Bounds on the pair-binding energy of a 12-site piece of the triangular lattice in the attractive Hubbard model

The sites, with one orbital each, lie on a triangular grid:

           1
 2   3   4   5
   6       7   8   9
        10      11  12

The 17 nearest-neighbour bonds are 2–3–4–5, 7–8–9, 11–12, 1–4, 1–5, 2–6, 3–6, 4–7, 5–7, 5–8, 7–10, 8–11, 9–11 and 9–12. The Hamiltonian is H = −t Σ hᵢⱼ + U Σ nᵢ↑nᵢ↓, where hᵢⱼ = Σσ (c†ᵢσ cⱼσ + h.c.) hops along a bond. Here t = −1 and U = −1, so energies are in units of |t|.

E(N) is the lowest energy of this finite lattice model with N electrons and any spin. We bound Δ = E(12) + E(10) − 2E(11).

Bounds are rounded outwards (lower ones down, upper ones up). Differences and percentages come from the printed numbers.

The one-electron levels are −2.1982, −1.7584, −1.4458, −1 (twice), −0.8153, −0.4142, 0.1701, 0.8029, 1.9538, 2.4142 and 3.2909, so 11 free electrons leave an open shell, with one in the orbital at −0.8153. Site by site, the frontier orbital is (0.33, −0.13, 0.23, 0.07, −0.33, −0.13, −0.28, 0.15, 0.24, 0.34, 0.24, −0.60) at −0.8153.

energy | N = 10 | N = 11 | N = 12 | second difference
free electrons | −14.8048 | −15.6201 | −16.4354 | 0.0000
least interaction energy | −5 | −5 | −6 | −1
best determinant found (upper bounds) | −17.243 | −18.389 | −19.693 | −0.158
Lanczos vector (upper bounds) | −17.422 | −18.537 | −19.854 | −0.202

The Lanczos vectors have spins 0, 1/2 and 0. To prove Δ < 0, a lower bound on E(11) must exceed the mean of its neighbours' upper bounds, −18.638. For each N we minimize ⟨H⟩ over moments for which ⟨A†B⟩ is a positive semidefinite matrix and ⟨A†(Σnᵢ − N)⟩ = 0, averaging over the four permutations of the sites that preserve H, and verify the dual solution in interval arithmetic. For N = 11 every multiplet has a member with total Sᶻ = ½, so that is fixed too. Rung 0 draws A and B from 1, cᵢσ, nᵢ, nᵢ↑nᵢ↓, cᵢ↑cᵢ↓ and the spins Sᵢ, and each later rung adds a family, all together with adjoints, spin-rotated images and i ↔ j.

rung | added | most moments | seconds | E(10) ≥ | E(11) ≥ | E(12) ≥ | Δ ≥ | Δ ≤
0 | – | 635 | 0.5 | −19.805 | −20.621 | −22.436 | −5.167 | 3.966
1 | nᵢ↓cᵢ↑ on the 12 sites | 913 | 0.8 | −17.740 | −18.811 | −20.088 | −0.754 | 0.346
2 | c†ⱼ↓cᵢ↑cᵢ↓ on the 17 bonds | 2330 | 7.3 | −17.651 | −18.730 | −20.032 | −0.609 | 0.184
3 | c†ᵢσ cⱼσ′ and cᵢσ cⱼσ′ on the 17 bonds | 4279 | 33 | −17.516 | −18.619 | −19.951 | −0.393 | −0.038

Rung 3 is the first to prove Δ < 0, so no chemical potential makes N = 11 the ground state. Moving one electron between two separate copies that hold 11 each lowers their total energy by 0.038 to 0.393. The last brackets on the three energies are 0.094, 0.082 and 0.097 wide, which makes that on Δ 0.355 wide, or 176% of the trial states' |Δ|.

Rung 2 gives these bounds when it is told less about the sector. With only the mean number fixed, it admits an equal mixture of 10 and 12 electrons, so no list of operators could prove Δ < 0.

rung 2 with | E(10) ≥ | E(11) ≥ | E(12) ≥ | Δ ≥ | Δ ≤
no condition on Sᶻ | −17.651 | −18.902 | −20.032 | −0.609 | 0.528
only ⟨Σnᵢ⟩ = N | −17.651 | −18.902 | −20.032 | −0.609 | 0.528

These are some of the last rung's uncertified moments, with the symmetry-averaged trial states' in brackets.

moment | N = 10 | N = 11 | N = 12
⟨n₁⟩ | 0.373 (0.354) | 0.451 (0.408) | 0.544 (0.469)
⟨n₂⟩ | 1.043 (1.113) | 1.121 (1.147) | 1.172 (1.175)
⟨n₃⟩ | 0.825 (0.813) | 0.881 (0.882) | 0.972 (0.984)
⟨n₄⟩ | 0.807 (0.798) | 0.828 (0.807) | 0.834 (0.791)
⟨n₅⟩ | 1.053 (1.018) | 1.142 (1.157) | 1.230 (1.261)
⟨n₇⟩ | 0.948 (0.938) | 0.994 (1.002) | 1.077 (1.095)
⟨n₈⟩ | 0.838 (0.849) | 0.830 (0.828) | 0.861 (0.855)
Σ⟨nᵢ↑nᵢ↓⟩ | 2.986 (2.830) | 3.261 (3.119) | 3.782 (3.634)

Around other electron numbers, rung 2 gives:

N | E(N) ≥ | E(N) ≤ | Δ ≥ | trial Δ | Δ ≤
7 | −13.328 | −13.130 | – | – | –
8 | −14.963 | −14.766 | 0.049 | 0.534 | 0.928
9 | −16.155 | −15.868 | −0.878 | −0.452 | 0.122
10 | −17.651 | −17.422 | −0.041 | 0.439 | 0.897
11 | −18.730 | −18.537 | −0.609 | −0.202 | 0.184
12 | −20.032 | −19.854 | 0.192 | 0.534 | 0.890
13 | −20.786 | −20.637 | −0.527 | −0.224 | 0.074
14 | −21.769 | −21.644 | 0.478 | 0.727 | 0.977
15 | −22.024 | −21.924 | – | – | –